Ground-state bootstrap of a chain of quartic oscillators

On the whole of ℝ⁴, with ħ = 1, H = ½(p_x² + p_y² + p_z² + p_w²) + V and
  V = 0.25(x⁴ + y⁴ + z⁴ + w⁴) + 0.25(xy + zw) + 2(y − z)².
Bound the ground energy E₀ on both sides.

Bounds, including derived ones, are rounded outwards (lower ones down, upper ones up). Widths, growth factors and percentages come from the printed numbers, and keep two significant digits.

Expanded, V = 0.25x⁴ + 0.25y⁴ + 0.25z⁴ + 0.25w⁴ + 0.25xy + 2y² − 4yz + 2z² + 0.25zw. The ground state is invariant under (x, y, z, w) → (−x, −y, −z, −w) and (x, y, z, w) → (w, z, y, x). The partial derivatives of V are
  V_x = x³ + 0.25y
  V_y = y³ + 0.25x + 4y − 4z
  V_z = z³ − 4y + 4z + 0.25w
  V_w = w³ + 0.25z
Stationarity, ⟨[H, O]⟩ = 0, gives
  O = xp_x: ⟨p_x²⟩ = ⟨x⁴⟩ + 0.25⟨xy⟩
  O = yp_y: ⟨p_y²⟩ = ⟨y⁴⟩ + 0.25⟨xy⟩ + 4⟨y²⟩ − 4⟨yz⟩
  O = xp_y − yp_x: −⟨x³y⟩ + ⟨xy³⟩ + 0.25⟨x²⟩ + 4⟨xy⟩ − 4⟨xz⟩ − 0.25⟨y²⟩ = 0
  O = xp_z − zp_x: −⟨x³z⟩ + ⟨xz³⟩ − 4⟨xy⟩ + 4⟨xz⟩ + 0.25⟨xw⟩ − 0.25⟨yz⟩ = 0
  O = yp_w − wp_y: −⟨y³w⟩ + ⟨yw³⟩ − 0.25⟨xw⟩ + 0.25⟨yz⟩ − 4⟨yw⟩ + 4⟨zw⟩ = 0
  O = zp_w − wp_z: −⟨z³w⟩ + ⟨zw³⟩ + 4⟨yw⟩ + 0.25⟨z²⟩ − 4⟨zw⟩ − 0.25⟨w²⟩ = 0
So E₀ = ⟨ε⟩, with ε = 0.75x⁴ + 0.75y⁴ + 0.75z⁴ + 0.75w⁴ + 0.5xy + 4y² − 8yz + 4z² + 0.5zw.

Every state has ⟨O†O⟩ ≥ 0, and the ground state also has ⟨O†[H, O]⟩ ≥ 0, as O cannot lower its energy. For O = ∂_x + W, with a polynomial W, these are ⟨P⟩ ≥ 0 and ⟨N⟩ ≥ 0, where
  P = xV_x + W² − W_x, N = ½V_xx − 2WV_x + 0.5|∇W|², and likewise in the other variables.

From below:
  O = ∂_x + 0.79x + 0.12y + 0.05z − 0.01w: P₁ = x⁴ + 0.6241x² + 0.4396xy + 0.079xz − 0.0158xw + 0.0144y² + 0.012yz − 0.0024yw + 0.0025z² − 0.001zw + 0.0001w² − 0.79
  O = ∂_y + 0.12x + 1.8y − 1.1z + 0.05w: P₂ = y⁴ + 0.0144x² + 0.682xy − 0.264xz + 0.012xw + 7.24y² − 7.96yz + 0.18yw + 1.21z² − 0.11zw + 0.0025w² − 1.8
  O = ∂_z + 0.05x − 1.1y + 1.8z + 0.12w: P₃ = z⁴ + 0.0025x² − 0.11xy + 0.18xz + 0.012xw + 1.21y² − 7.96yz − 0.264yw + 7.24z² + 0.682zw + 0.0144w² − 1.8
  O = ∂_w − 0.01x + 0.05y + 0.12z + 0.79w: P₄ = w⁴ + 0.0001x² − 0.001xy − 0.0024xz − 0.0158xw + 0.0025y² + 0.012yz + 0.079yw + 0.0144z² + 0.4396zw + 0.6241w² − 0.79
  ε − 0.5P₁ − 0.5P₂ − 0.5P₃ − 0.5P₄ = 0.25x⁴ + 0.25y⁴ + 0.25z⁴ + 0.25w⁴ − 0.32055x² − 0.0053xy + 0.0037xz + 0.0038xw − 0.23345y² − 0.052yz + 0.0037yw − 0.23345z² − 0.0053zw − 0.32055w² + 2.59
This is 2.23 plus a sum of squares, whose exact Gram matrix has size 11.
Hence E₀ ≥ 2.23.

From above:
  O = ∂_x + 1.7x: N₅ = −3.4x⁴ + 1.5x² − 0.85xy + 1.445
  O = ∂_y + 2.5y − 0.1z: N₆ = −5y⁴ + 0.2y³z − 1.25xy + 0.05xz − 18.5y² + 20.8yz − 0.8z² + 5.13
  O = ∂_z − 0.1y + 2.5z: N₇ = 0.2yz³ − 5z⁴ − 0.8y² + 20.8yz + 0.05yw − 18.5z² − 1.25zw + 5.13
  O = ∂_w + 1.7w: N₈ = −3.4w⁴ − 0.85zw + 1.5w² + 1.445
  −ε − 0.3N₅ − 0.2N₆ − 0.2N₇ − 0.3N₈ = 0.27x⁴ + 0.25y⁴ − 0.04y³z − 0.04yz³ + 0.25z⁴ + 0.27w⁴ − 0.45x² + 0.005xy − 0.01xz − 0.14y² − 0.32yz − 0.01yw − 0.14z² + 0.005zw − 0.45w² − 2.919
This is −3.54 plus a sum of squares, whose exact Gram matrix has size 10.
Hence E₀ ≤ 3.54.

Give weight 1 to x, y, z and w and weight 2 to each momentum. Both conditions, for all O up to a total weight, and stationarity, for products of two such O, form a semidefinite program in the moments. Its least and greatest ⟨H⟩ bound E₀, and its duals are checked exactly. The width between the bounds is relative to the zero-point energy, E₀ − min V ≈ 2.72.

constraints | free moments | lower | upper | width | seconds
⟨V⟩ with position moments only | 25 | −0.0626 | none | — | 0.03
weight 2, without ⟨O†[H, O]⟩ ≥ 0 | 23 | 2.26 | none | — | 0.04
weight 2 (19 operators) | 23 | 2.26 | 3.31 | 0.39 | 0.05
weight 3 (55 operators) | 79 | 2.6572 | 2.702 | 0.016 | 0.5
weight 4 (140 operators) | 209 | 2.660503 | 2.66110 | 2.2×10⁻⁴ | 14

Trial states give E₀ ≤ 2.93 (Hartree product) and E₀ ≤ 2.660521 (15 oscillator states a variable). The bootstrap's upper bound passes the first at weight 3.

With constraints left out at weight 3, each bound's distance from the opposite end of the best interval, [2.660503, 2.660521], grows by the factor in brackets:

restriction | lower | upper
momenta appear in no product | 2.6522 (×2.5) | 3.18 (×13)
no O above weight 2 mixes three variables | 2.6572 (×1.0) | 2.702 (×1.0)
⟨O†[H, O]⟩ ≥ 0 only to weight 2, stationarity kept | 2.26 (×120) | 3.31 (×16)
⟨O†O⟩ only to weight 2 | 2.26 (×120) | 3.31 (×16)
no O of weight 3 acts on x or w | 2.40 (×78) | 3.07 (×9.9)

The same constraints bound other means. The further columns are uncertified.

mean of | certified at weight 3 | a loose optimum at weight 2, without ⟨O†[H, O]⟩ ≥ 0 | Hartree product state
x² | [0.439, 0.468] | 0.6486 | 0.46
y² | [0.336, 0.351] | 0.48 | 0.23
xy | [−0.044, −0.026] | −0.093 | 0 within 10⁻⁴
yw | [−0.035, −0.017] | −0.079 | 0 within 10⁻⁴
x⁴ | [0.567, 0.591] | 0.4206 | 0.56
p_x² | [0.559, 0.582] | 0.40 | 0.56

The loose optimum has ⟨x⁴⟩/⟨x²⟩² = 1.00, as if |x| took a single value, while the true ratio is in [2.58, 3.07]. A Gaussian with variances 0.44, 0.23, 0.23 and 0.44 gives E₀ ≤ 2.945, above the best upper bound by 10% of the zero-point energy. The harmonic approximation min V + ½Σω, with min V ≈ −0.0625 and ω ≈ 0.707, 0.862, 1, 2.959, gives 2.7015, which is provably too high.